Two-electron density-matrix bounds for formaldazine (H₂CNNCH₂), (12e, 11o)

The model geometry is C2, with these bond lengths in Å: C1–N1, C2–N2 1.26; N1–N2 1.27; C1–H1, C2–H3 1.09; C1–H2, C2–H4 1.08. Angles: N2–N1–C1 132°, H1–C1–N1 124°, H2–C1–N1 118°. Dihedrals: C2–N2–N1–C1 102°, N2–N1–C1–H1 −10°, H2–C1–N1–N2 169°. H is the Coulomb Hamiltonian of 12 electrons in the 11 natural orbitals of a ¹A CASSCF/def2-SVP solution, with 9 inner orbitals (5 a, 4 b) kept full. This finite model is defined by its integrals in double precision, and its lower bounds say nothing about the continuum.

Orbitals (C2 labels; main atomic weights):
1 (b): π(N1–N2); N 2p 73%, N 2s 19%
2 (a): σ(N–N, C–H); N 2p 34%, C 2p 25%, H2/H4 1s 23%
3 (b): σ(C1–H2, C2–H4); H2/H4 1s 42%, C 2p 38%
4 (a): σ(N1–N2); N 2p 52%, H2/H4 1s 22%
5 (a): π(C–N); C 2p 49%, N 2p 49%
6 (b): π(C–N); C 2p 50%, N 2p 48%
7 (a): π*(C–N, N–N); C 2p 50%, N 2p 49%
8 (b): π*(C–N, N–N); C 2p 50%, N 2p 50%
9 (b): σ*(N1–N2); N 2p 37%, H2/H4 1s 25%, N 2s 24%
10 (a): σ*(C1–H2, C2–H4); H2/H4 1s 53%, C 2p 25%
11 (b): σ*(N–N, C–H); H2/H4 1s 30%, N 2p 26%, C 2p 19%

The determinant Φ with occupations |22222200000⟩ lies at −186.7204 hartree. E is H's lowest singlet eigenvalue, in millihartree (mEh) from there, and −E will be called the correlation energy. How closely does each positivity condition bound E, and what does it forbid?

Energy bounds are rounded outwards (lower ones down, upper ones up). The gaps and percentages that follow come from the printed numbers, and are rounded down where marked ≥.

⟨H⟩ is linear in the one- and two-electron density matrices (the moments), so its minimum under conditions that every state obeys is a lower bound, here certified in interval arithmetic. The minimizing moments are called the optimum. With annihilators a, occupations n = a†a and their total N, ⟨B†B⟩ ≥ 0 for any linear combination B of monomials aa (D), a†a† (Q) or a†a (G). For aaa (T1) or a†aa (T2), the three-electron terms cancel in ⟨B†B + BB†⟩ ≥ 0. The moments are spin-invariant, and obey the sum rules ⟨X(N − 12)⟩ = ⟨XS_z⟩ = 0 for X = 1 or a†a. So the 12 electrons form 21 singlet and 45 triplet pairs, and the 10 holes 15 and 30. The 1,957 distinct moments fill blocks of these sizes.
operators | A | B
D, Q, spin 0 | 36 | 30
D, Q, spin 1 | 25 | 30
G, spin 0 | 61 | 60
G, spin 1 | 61 | 60
T1, spin 1/2 | 220 | 220
T1, spin 3/2 | 85 | 80
T2, spin 1/2 | 665 | 666
T2, spin 3/2 | 305 | 300

H couples Φ by V = 156 mEh to a function with occupations |22221111000⟩ that lies Δ = 1031 above it, so those two alone reach about Δ/2 − √(V² + Δ²/4) = −23. Full CI (30,592 ¹A functions) gives a state Ψ with the leading weights |22222200000⟩ 0.891, |22221111000⟩ 0.035, |22222002000⟩ 0.012, |22220220000⟩ 0.011, |22222020000⟩ 0.0068, |22220202000⟩ 0.0068 and occupations 1.990, 1.983, 1.981, 1.979, 1.921, 1.918, 0.087, 0.085, 0.020, 0.019, 0.018. Ψ proves E ≤ −134.500 and is numerically exact, so a lower bound's gap to that is its own slack. Among cheaper upper bounds, CISD (256 functions) gives −124.4, CISDT (1,756 functions) gives −125.1 and CISDTQ (6,814 functions) gives −134.18.

In the ladder, Pauli caps each spin orbital at one electron. An eigenvalue is the least value of a condition's mean square over B with coefficients of norm 1, and the last column has those below −10⁻⁵ of the next two conditions, at each optimum.
conditions | E ≥ | gap | gap over −E | seconds | eigenvalues
D | −10523 | 10388.5 | 7724% | 1.7 | Q −3.9, G −17
D+Pauli | −7989 | 7854.5 | 5840% | 1.7 | Q −1.0, G −8.4
DQ | −2531 | 2396.5 | 1782% | 2.3 | G −4.0, T1 −0.50
DG | −161.9 | 27.4 | 20% | 2.4 | Q −0.053, T1 −0.049
DQG | −151.53 | 17.03 | 13% | 2.6 | T1 −0.0075, T2 −0.012
DQG+T1 | −140.02 | 5.52 | 4.1% | 6.8 | T2 −0.0041
DQG+T2 | −134.967 | 0.467 | 0.35% | 82 | T1 −0.00005
DQG+T1+T2 | −134.964 | 0.464 | 0.34% | 90 | –

D alone lets orbital 2 [σ(N–N, C–H)] hold 4.47 electrons, and Pauli closes 24% of the D gap.

The D+Pauli optimum violates Q, for example on orbitals 2 [σ(N–N, C–H)] and 5 [π(C–N)]. For B = a†₂↑a†₅↑, B†B = (1−n₂↑)(1−n₅↑) = 1 − n₂↑ − n₅↑ + n₂↑n₅↑ has the rounded mean 0.000 in Ψ, but −0.847 in that optimum. In all, Q closes 69% of the D+Pauli gap. Imposing this inequality alone gains next to nothing. All of Q on these 2 orbitals gains next to nothing.

The DQ optimum violates G, for example on orbital 11 [σ*(N–N, C–H)]. For B = a†₁₁↑a₁₁↓, B†B = (1−n₁₁↑)n₁₁↓ = n₁₁↓ − n₁₁↑n₁₁↓ has the mean 0.007 in Ψ, but −0.834 in that optimum. In all, G closes 99.3% of the DQ gap. Imposing this inequality alone gains next to nothing.

The DG optimum violates Q, for example on orbitals 1 [π(N1–N2)] and 7 [π*(C–N, N–N)]. Take B₁ = a†₇↑a†₇↓ and B₂ = a†₁↑a†₁↓.
rounded mean of | Ψ | DG
B₁†B₁ = (1−n₇↑)(1−n₇↓) = 1 − n₇↑ − n₇↓ + n₇↑n₇↓ | 0.935 | 0.930
B₂†B₂ = (1−n₁↑)(1−n₁↓) = 1 − n₁↑ − n₁↓ + n₁↑n₁↓ | 0.002 | 0.001
B₁†B₂ = a₇↓a₇↑a†₁↑a†₁↓ = a†₁↑a†₁↓a₇↓a₇↑ | −0.037 | −0.097
In the last column the cross term's size exceeds the Cauchy–Schwarz limit √(0.930×0.001) = 0.030. For B = B₁ + 7B₂, ⟨B†B⟩ = 0.930 + 49×0.001 − 14×0.097 = −0.379, against 0.515 in Ψ. In all, Q closes 38% of the DG gap. Imposing this 2×2 block alone gives E ≥ −161.7, or 1.9% of the gain from Q. All of Q on these 2 orbitals gives E ≥ −161.6, or 2.9% of that gain.

The DQG optimum violates T1, for example on orbitals 5, 6 [π(C–N)], 7, 8 [π*(C–N, N–N)] and 10 [σ*(C1–H2, C2–H4)]. Take B₁ = a₁₀↑a₇↑a₅↑, B₂ = a₁₀↑a₈↑a₆↑ and B₃ = a₈↑a₆↑a₅↑ (braces are anticommutators).
rounded mean of | Ψ | DQG
{B₁†, B₁} = n₅↑n₇↑n₁₀↑ + (1−n₅↑)(1−n₇↑)(1−n₁₀↑) = 1 − n₅↑ − n₇↑ − n₁₀↑ + n₅↑n₇↑ + n₅↑n₁₀↑ + n₇↑n₁₀↑ | 0.0159 | 0.0153
{B₂†, B₂} = n₆↑n₈↑n₁₀↑ + (1−n₆↑)(1−n₈↑)(1−n₁₀↑) | 0.0157 | 0.0133
{B₃†, B₃} = n₅↑n₆↑n₈↑ + (1−n₅↑)(1−n₆↑)(1−n₈↑) | 0.0016 | 0.0003
{B₁†, B₂} = [n₁₀↑ + (1−n₁₀↑)]a†₅↑a†₇↑a₈↑a₆↑ = a†₅↑a†₇↑a₈↑a₆↑ | 0.0153 | 0.0128
{B₁†, B₃} = [n₅↑ + (1−n₅↑)]a†₇↑a†₁₀↑a₈↑a₆↑ = a†₇↑a†₁₀↑a₈↑a₆↑ | 0.0001 | 0.0017
{B₂†, B₃} = [n₆↑n₈↑ − (1−n₆↑)(1−n₈↑)]a†₁₀↑a₅↑ = −(1 − n₆↑ − n₈↑)a†₁₀↑a₅↑ | 0.0001 | −0.0005
For B = B₁ − B₂ − 2B₃, the last column gives ⟨B†B + BB†⟩ = 0.0153 + 0.0133 + 4×0.0003 − 2×0.0128 − 4×0.0017 − 4×0.0005 = −0.0046, against 0.0074 in Ψ. In all, T1 closes 68% of the DQG gap. Imposing this 3×3 block alone gains next to nothing. All of T1 on these 5 orbitals gains next to nothing.

The DQG optimum violates T2, for example on orbitals 5, 6 [π(C–N)] and 7, 8 [π*(C–N, N–N)]. Take B₁ = a†₇↓a₈↑a₅↑ and B₂ = a†₈↓a₈↑a₆↑.
rounded mean of | Ψ | DQG
{B₁†, B₁} = n₅↑(1−n₇↓)n₈↑ + (1−n₅↑)n₇↓(1−n₈↑) = n₇↓ − n₅↑n₇↓ + n₅↑n₈↑ − n₇↓n₈↑ | 0.0253 | 0.0290
{B₂†, B₂} = n₆↑n₈↑(1−n₈↓) + (1−n₆↑)(1−n₈↑)n₈↓ | 0.0172 | 0.0137
{B₁†, B₂} = −[n₈↑ + (1−n₈↑)]a†₅↑a†₈↓a₇↓a₆↑ = −a†₅↑a†₈↓a₇↓a₆↑ | −0.0187 | −0.0211
In the last column the cross term's size exceeds the Cauchy–Schwarz limit √(0.0290×0.0137) = 0.0199. For B = 2B₁ + 3B₂, ⟨B†B + BB†⟩ = 4×0.0290 + 9×0.0137 − 12×0.0211 = −0.0139, against 0.0316 in Ψ. In all, T2 closes 97% of the DQG gap. Imposing this 2×2 block alone gains next to nothing. All of T2 on these 4 orbitals gives E ≥ −151.49, or 0.2% of the gain from T2.

T2 closes 92% of the DQG+T1 gap. Its eigenvalue −0.0041 at that optimum belongs to B = 0.37 a†₆↑a₈↑a₅↑ + 0.29 a†₆↓a₈↑a₅↓ + 0.25 a†₅↑a₈↑a₆↑ + 0.22 a†₅↓a₈↑a₆↓ − 0.22 n₈↓a₇↑ + …

The optima's moments, here and above, are uncertified. In this selection, n with no arrow counts both spins, and S is an orbital's spin.
rounded mean of | Ψ | DQG+T1+T2 | DQG+T1 | DQG | DQ
n₁ | 1.990 | 1.990 | 1.988 | 1.982 | 1.881
n₂ | 1.983 | 1.982 | 1.983 | 1.980 | 1.000
n₃ | 1.981 | 1.981 | 1.979 | 1.978 | 1.011
n₄ | 1.979 | 1.979 | 1.975 | 1.976 | 1.000
n₅ | 1.921 | 1.921 | 1.919 | 1.914 | 1.000
n₆ | 1.918 | 1.917 | 1.915 | 1.910 | 1.050
n₇ | 0.087 | 0.087 | 0.090 | 0.095 | 1.000
n₈ | 0.085 | 0.085 | 0.090 | 0.099 | 1.051
n₉ | 0.020 | 0.021 | 0.024 | 0.024 | 1.005
n₁₀ | 0.019 | 0.019 | 0.020 | 0.022 | 1.000
n₁₁ | 0.018 | 0.018 | 0.017 | 0.020 | 1.002
a†₈↑a†₈↓a₆↓a₆↑ | −0.111 | −0.111 | −0.119 | −0.125 | 0.069
a†₇↑a†₇↓a₅↓a₅↑ | −0.104 | −0.105 | −0.109 | −0.111 | 0.078
a†₈↑a†₈↓a₅↓a₅↑ | −0.084 | −0.083 | −0.080 | −0.074 | −0.069
S₇·S₈ | −0.027 | −0.027 | −0.024 | −0.024 | 0.845
S₅·S₆ | −0.026 | −0.026 | −0.023 | −0.028 | 0.003

So −134.964 ≤ E ≤ −134.500. CISD provably holds at least 124.4/151.53 ≥ 82.0% of the correlation energy by DQG, and 124.4/134.964 ≥ 92.1% by DQG+T1+T2.